A sum of squares for the Majorana–Hubbard model on an infinite stub chain

The γᵢ are Hermitian, with γᵢγⱼ + γⱼγᵢ = 2δᵢⱼ, and both fermion parities are allowed. A string is a Hermitian product such as iγ₁γ₂, and squares to 1. H is the sum of h over all shifts of the site numbers by multiples of 3. Enclose the ground-state energy per cell, e₀, for
  (a) h = iγ₁γ₂ + iγ₁γ₃ + 3iγ₃γ₄ + γ₁γ₂γ₃γ₄ + 2γ₁γ₃γ₄γ₅ + γ₃γ₄γ₆γ₇
  (b) h = 3iγ₁γ₂ + 3iγ₁γ₃ + iγ₃γ₄ − γ₁γ₃γ₄γ₆
  (c) h = 2iγ₁γ₂ + iγ₁γ₃ + 3iγ₃γ₄ + γ₁γ₂γ₃γ₄ − γ₁γ₃γ₄γ₆

Bounds are rounded outwards (lower ones down, upper ones up). Unless stated otherwise, percentages come from the rounded numbers as printed.

(a) Giving each term its own lowest eigenvalue, e₀ ≥ −9. The aim is to write the energy as a constant plus squares A†A, whose means cannot be negative. H is unchanged by shifts. Average the ground state over them, and write ≃ between operators that then have equal means. Take
  A₁ = 5 + 12γ₄γ₆γ₇γ₈ + 7γ₃γ₈ − 5γ₅γ₈ + 4iγ₄γ₈ − 8iγ₃γ₆γ₇γ₈ + 3iγ₅γ₆γ₇γ₈
    A₁†A₁ = 332 + 120γ₄γ₆γ₇γ₈ + 40iγ₄γ₈ + 232γ₃γ₄γ₆γ₇ + 144γ₄γ₅γ₆γ₇ − 238iγ₆γ₇ + 248iγ₃γ₄ + 112iγ₄γ₅ ≃ 332 + 120γ₁γ₃γ₄γ₅ + 40iγ₁γ₅ + 232γ₃γ₄γ₆γ₇ + 144γ₁γ₂γ₃γ₄ + 10iγ₃γ₄ + 112iγ₁γ₂
  A₂ = 11 + 8iγ₃γ₄ + γ₁γ₂γ₃γ₄ + γ₁γ₃γ₄γ₅ + 3iγ₄γ₅ + 3iγ₄γ₆ + 3γ₄γ₆γ₇γ₈ + γ₆γ₈
    A₂†A₂ = 215 + 176iγ₃γ₄ + 22γ₁γ₂γ₃γ₄ + 22γ₁γ₃γ₄γ₅ + 66iγ₄γ₅ + 66iγ₄γ₆ + 66γ₄γ₆γ₇γ₈ − 16iγ₁γ₂ − 16iγ₁γ₅ − 6iγ₁γ₃ − 18iγ₇γ₈ + 6iγ₄γ₈ ≃ 215 + 176iγ₃γ₄ + 22γ₁γ₂γ₃γ₄ + 88γ₁γ₃γ₄γ₅ + 32iγ₁γ₂ + 60iγ₁γ₃ − 10iγ₁γ₅
Let W = A₁†A₁ + 4A₂†A₂, and compare it with the energy term by term:
operator | coefficient in W | in 240h
iγ₁γ₂ | 112 + 4·32 = 240 | 240
iγ₁γ₃ | 4·60 = 240 | 240
iγ₃γ₄ | 10 + 4·176 = 714 | 720
γ₁γ₂γ₃γ₄ | 144 + 4·22 = 232 | 240
γ₁γ₃γ₄γ₅ | 120 + 4·88 = 472 | 480
γ₃γ₄γ₆γ₇ | 232 | 240
iγ₁γ₅ | 40 + 4·(−10) = 0 | 0
1 | 332 + 4·215 = 1192 | 0
So 240h ≃ W − 1192 + 6iγ₃γ₄ + 8γ₁γ₂γ₃γ₄ + 8γ₁γ₃γ₄γ₅ + 8γ₃γ₄γ₆γ₇. As ⟨W⟩ ≥ 0 and no string's mean exceeds 1 in size, e₀ ≥ (−1192 − 6 − 8 − 8 − 8)/240 = −611/120 ≥ −5.0917.

For an upper bound, start from the uniform mixture with iγ₃γ₄ = −1, repeated every three sites. With c = cos θ and s = sin θ, U = exp(iθG/2) has U†PU = cP + i·sPG if P anticommutes with G. Apply U, with all its repeats, for
  G = iγ₃γ₅, c₁ = 12/13, s₁ = −5/13
Only products of the fixed strings have nonzero means in the starting state, so ⟨iγ₁γ₂⟩ = s₁ = −5/13, ⟨iγ₁γ₃⟩ = ⟨γ₁γ₃γ₄γ₅⟩ = 0, ⟨iγ₃γ₄⟩ = −c₁ = −12/13, ⟨γ₁γ₂γ₃γ₄⟩ = c₁s₁ = −60/169, ⟨γ₃γ₄γ₆γ₇⟩ = −c₁² = −144/169. This gives ⟨h⟩ = −5/13 + 3·(−12/13) − 60/169 − 144/169 = −737/169 ≤ −4.3609.

Hence −5.0917 ≤ e₀ ≤ −4.3609, a gap of 17% of the trial energy's depth below the spectrum's mean (at 0). A ring of 18 sites gives −4.884 (uncertified). Of the unrounded lower bound's slack in that ring, in shares rounded to add up, the squares in turn hold 28%, 44%, and the leftover terms 28%.

(b) Term by term, e₀ ≥ −8. Average as before. Take
  A₁ = 4 + 2iγ₁γ₃ + 6iγ₄γ₆ + 2γ₃γ₆ − 6γ₅γ₆ + γ₆γ₈ − iγ₁γ₆
    A₁†A₁ = 98 + 20iγ₁γ₃ + 48iγ₄γ₆ − 24γ₁γ₃γ₄γ₆ + 24iγ₃γ₄ + 72iγ₄γ₅ + 12iγ₄γ₈ − 12iγ₁γ₅ − 2iγ₁γ₈ ≃ 98 + 68iγ₁γ₃ − 24γ₁γ₃γ₄γ₆ + 24iγ₃γ₄ + 72iγ₁γ₂ − 2iγ₁γ₈
Let W = A₁†A₁:
operator | in W | in 24h
iγ₁γ₂ | 72 | 72
iγ₁γ₃ | 68 | 72
iγ₃γ₄ | 24 | 24
γ₁γ₃γ₄γ₆ | −24 | −24
iγ₁γ₈ | −2 | 0
1 | 98 | 0
So 24h ≃ W − 98 + 4iγ₁γ₃ + 2iγ₁γ₈. Thus e₀ ≥ (−98 − 4 − 2)/24 = −13/3 ≥ −4.3334.

For an upper bound, start from the uniform mixture with iγ₁γ₂ = −1, repeated every three sites. Apply U, with all its repeats, in turn for
  G = iγ₂γ₃, c₁ = 4/5, s₁ = 3/5
  G = iγ₃γ₅, c₂ = 40/41, s₂ = 9/41
Then ⟨iγ₁γ₂⟩ = −c₁c₂ = −32/41, ⟨iγ₁γ₃⟩ = −s₁c₂ = −24/41, ⟨iγ₃γ₄⟩ = −c₁s₂ = −36/205, ⟨γ₁γ₃γ₄γ₆⟩ = −s₁²c₂² = −576/1681. This gives ⟨h⟩ = 3·(−32/41) + 3·(−24/41) − 36/205 + 576/1681 ≤ −3.9305.

Hence −4.3334 ≤ e₀ ≤ −3.9305, a gap of 10% of the trial energy's depth below the spectrum's mean (at 0). A ring of 18 sites gives −4.001.

(c) Term by term, e₀ ≥ −8. Average as before. Take
  A₁ = 1 + 2iγ₁γ₃ + 10iγ₄γ₆ + 5γ₃γ₆ − 5γ₅γ₆ + γ₆γ₈ − 2iγ₁γ₆ − 2iγ₁γ₂γ₃γ₆
    A₁†A₁ = 164 + 24iγ₁γ₃ + 20iγ₄γ₆ + 16iγ₁γ₆ − 40γ₁γ₃γ₄γ₆ + 100iγ₃γ₄ + 100iγ₄γ₅ + 20iγ₄γ₈ + 40γ₁γ₂γ₃γ₄ − 20iγ₁γ₂ − 20iγ₁γ₅ − 4iγ₁γ₈ ≃ 164 + 44iγ₁γ₃ + 16iγ₁γ₆ − 40γ₁γ₃γ₄γ₆ + 100iγ₃γ₄ + 80iγ₁γ₂ + 40γ₁γ₂γ₃γ₄ − 4iγ₁γ₈
  A₂ = 4 + 4iγ₆γ₇ − γ₆γ₈ − 2iγ₁γ₆
    A₂†A₂ = 37 + 32iγ₆γ₇ − 16iγ₁γ₆ + 8iγ₇γ₈ + 4iγ₁γ₈ ≃ 37 + 32iγ₃γ₄ − 16iγ₁γ₆ + 8iγ₁γ₂ + 4iγ₁γ₈
Let W = A₁†A₁ + A₂†A₂:
operator | in W | in 45h
iγ₁γ₂ | 80 + 8 = 88 | 90
iγ₁γ₃ | 44 | 45
iγ₃γ₄ | 100 + 32 = 132 | 135
γ₁γ₂γ₃γ₄ | 40 | 45
γ₁γ₃γ₄γ₆ | −40 | −45
iγ₁γ₆ | 16 − 16 = 0 | 0
iγ₁γ₈ | −4 + 4 = 0 | 0
1 | 164 + 37 = 201 | 0
So 45h ≃ W − 201 + 2iγ₁γ₂ + iγ₁γ₃ + 3iγ₃γ₄ + 5γ₁γ₂γ₃γ₄ − 5γ₁γ₃γ₄γ₆. Thus e₀ ≥ (−201 − 2 − 1 − 3 − 5 − 5)/45 = −217/45 ≥ −4.8223.

For an upper bound, start from the uniform mixture with iγ₁γ₂ = −1, repeated every three sites. Apply U, with all its repeats, for
  G = iγ₃γ₅, c₁ = 3/5, s₁ = 4/5
Then ⟨iγ₁γ₂⟩ = −c₁ = −3/5, ⟨iγ₁γ₃⟩ = ⟨γ₁γ₃γ₄γ₆⟩ = 0, ⟨iγ₃γ₄⟩ = −s₁ = −4/5, ⟨γ₁γ₂γ₃γ₄⟩ = −c₁s₁ = −12/25. This gives ⟨h⟩ = 2·(−3/5) + 3·(−4/5) − 12/25 = −4.08.

Hence −4.8223 ≤ e₀ ≤ −4.08, a gap of 18% of the trial energy's depth below the spectrum's mean (at 0). A ring of 18 sites gives −4.221. The squares hold 43%, 23%, and the leftover terms 34%.